Quantum free energy of scalar vibrations on the maple-leaf lattice with two types of bond at T = 1/2

The infinite maple-leaf lattice has sites A to F in each cell (r₁,r₂). With a bare letter meaning cell 0, the bonds of type 1 are the translates of A–B, A–C, A–F(0,−1), B–C, B–E(−1,0), C–D, D–E, D–F and E–F; those of type 2 are the translates of A–D, A–E(0,−1), B–D(−1,0), B–F(0,−1), C–E(−1,0) and C–F. Each site has one displacement u, with mass 2 on A and 1 on B, C, D, E, F. Bonds have energy ½κ(u − u′)², with κ = 2 on type 1 and 1 on type 2. With ħ and Boltzmann's constant 1, bound W, the excess of the quantum over the classical free energy per mode.

Bounds are rounded outwards (lower ones down, upper ones up), and the gaps between them come from the printed numbers.

W is the mean of g = T ln(sinh y/y), y = √x, over the eigenvalues x = ω² of D, the matrix of force constants with each row divided by the mass of its site. As a sum of T ln(1 + x/ν²) over Matsubara frequencies ν, g(x) has derivatives of alternating sign. The absolute entries of D map the site weights (1, 2, 2, 2, 2, 2) to (12, 30, 30, 31, 31, 30), at most 31/2 times as much, so x ≤ 31/2.

Site A has three springs of 2 to mass 1 and two springs of 1 to mass 1, so Dᵢᵢ = 4 and (D²)ᵢᵢ = 4² + 3×2 + 2×1/2 = 23.
Each of the three sites B, C and F has one spring of 2 to mass 2, two springs of 2 to mass 1 and two springs of 1 to mass 1, so Dᵢᵢ = 8 and (D²)ᵢᵢ = 8² + 2 + 2×4 + 2×1 = 76.
Each of the two sites D and E has three springs of 2 to mass 1, one spring of 1 to mass 2 and one spring of 1 to mass 1, so Dᵢᵢ = 8 and (D²)ᵢᵢ = 8² + 3×4 + 1/2 + 1 = 155/2.

For k = 0, 1, …, the moments mₖ = ⟨xᵏ⟩ begin 1, 22/3, 203/3, 2020/3, 20861/3, 220352/3, 2363642/3, 25641694/3. The means of (31/2 − x)xᵏ begin 49/6, 46, 751/2, 3483, 205987/6, 1051814/3.

A Gauss, Radau or Lobatto rule replaces the spectrum by a few weighted nodes with the same moments up to order K, fixing none, one or both ends of x's range as nodes. The others are the roots of a polynomial that is orthogonal under the weight which vanishes at those ends. The rule integrates a Hermite interpolant of g, whose remainder has one sign, so rules with a node at 0 give lower bounds and the others upper bounds.
K = 1: Lobatto gives (49/93) g(0) + (44/93) g(31/2), so W ≥ 0.443.
   Gauss gives g(22/3), so W ≤ 0.508.
K = 2: Radau gives (125/609) g(0) + (484/609) g(203/22), so W ≥ 0.4892.
   Radau gives 0.827646 g(276/49) + (500/2901) g(31/2) ≈ 0.33402 + 0.16141, so W ≤ 0.4955.
K = 3: Lobatto gives 0.1633 g(0) + 0.76805 g(751/92) + 0.06863 g(31/2) ≈ 0 + 0.42659 + 0.06427, so W ≥ 0.49086.
   Gauss, from the roots of 125x² − 1594x + 3231, gives 0.37560 g(2.5282) + 0.624401 g(10.2238) ≈ 0.07337 + 0.41844, so W ≤ 0.49181.
K = 4: Radau, from the roots of 1077x² − 16294x + 51461, gives 0.09422 g(0) + 0.3745283 g(4.492019) + 0.53125151 g(10.637043) ≈ 0 + 0.1237088 + 0.3678011, so W ≥ 0.49150.
   Radau, from the roots of 11407x² − 134058x + 230613, gives 0.3241686 g(2.092996) + 0.654119 g(9.65926) + 0.0217126 g(31/2) ≈ 0.053049 + 0.418253 + 0.020334, so W ≤ 0.49164.
K = 5: Lobatto, from the roots of 230613x² − 3256406x + 9120769, gives 0.07984 g(0) + 0.336510 g(3.85126) + 0.575320 g(10.2694) + 0.008333 g(31/2) ≈ 0 + 0.096776 + 0.386963 + 0.007804, so W ≥ 0.491543.
   Gauss, from the roots of 21819x³ − 409093x² + 2049857x − 2041785, gives 0.2173160 g(1.318704) + 0.3409158 g(6.480420) + 0.4417682 g(10.95027) ≈ 0.0229116 + 0.1554505 + 0.3132033, so W ≤ 0.491566.

Gaps are relative to the last row's midpoint, W ≈ 0.492.
K | W ≥ | W ≤ | gap/W
6 | 0.4915581 | 0.4915615 | 0.00069%
7 | 0.49155904 | 0.49155966 | 0.00013%
8 | 0.491559461 | 0.491559554 | 1.9×10⁻⁵%
These rules and 20 exact moments took 0.1 s. The Wigner–Kirkwood series begins 11/18 − 203/1080 + 202/1701 − 20861/226800 ≈ 0.4499. Over a range of T, K = 8 gives:
T | W ≥ | W ≤
2 | 0.149951 | 0.149952
1 | 0.285177 | 0.285178
1/2 | 0.491559 | 0.491560
1/4 | 0.722959 | 0.722990
1/8 | 0.91862 | 0.91914

The derivatives of √x and ln x alternate too, so the K = 8 rules put the zero-point energy per mode at 1.2820 ≤ ⟨ω⟩/2 ≤ 1.2876. For the classical free energy T⟨ln(ω/T)⟩ they give only the upper bound 0.7807, since the lower rule has a node at ω = 0.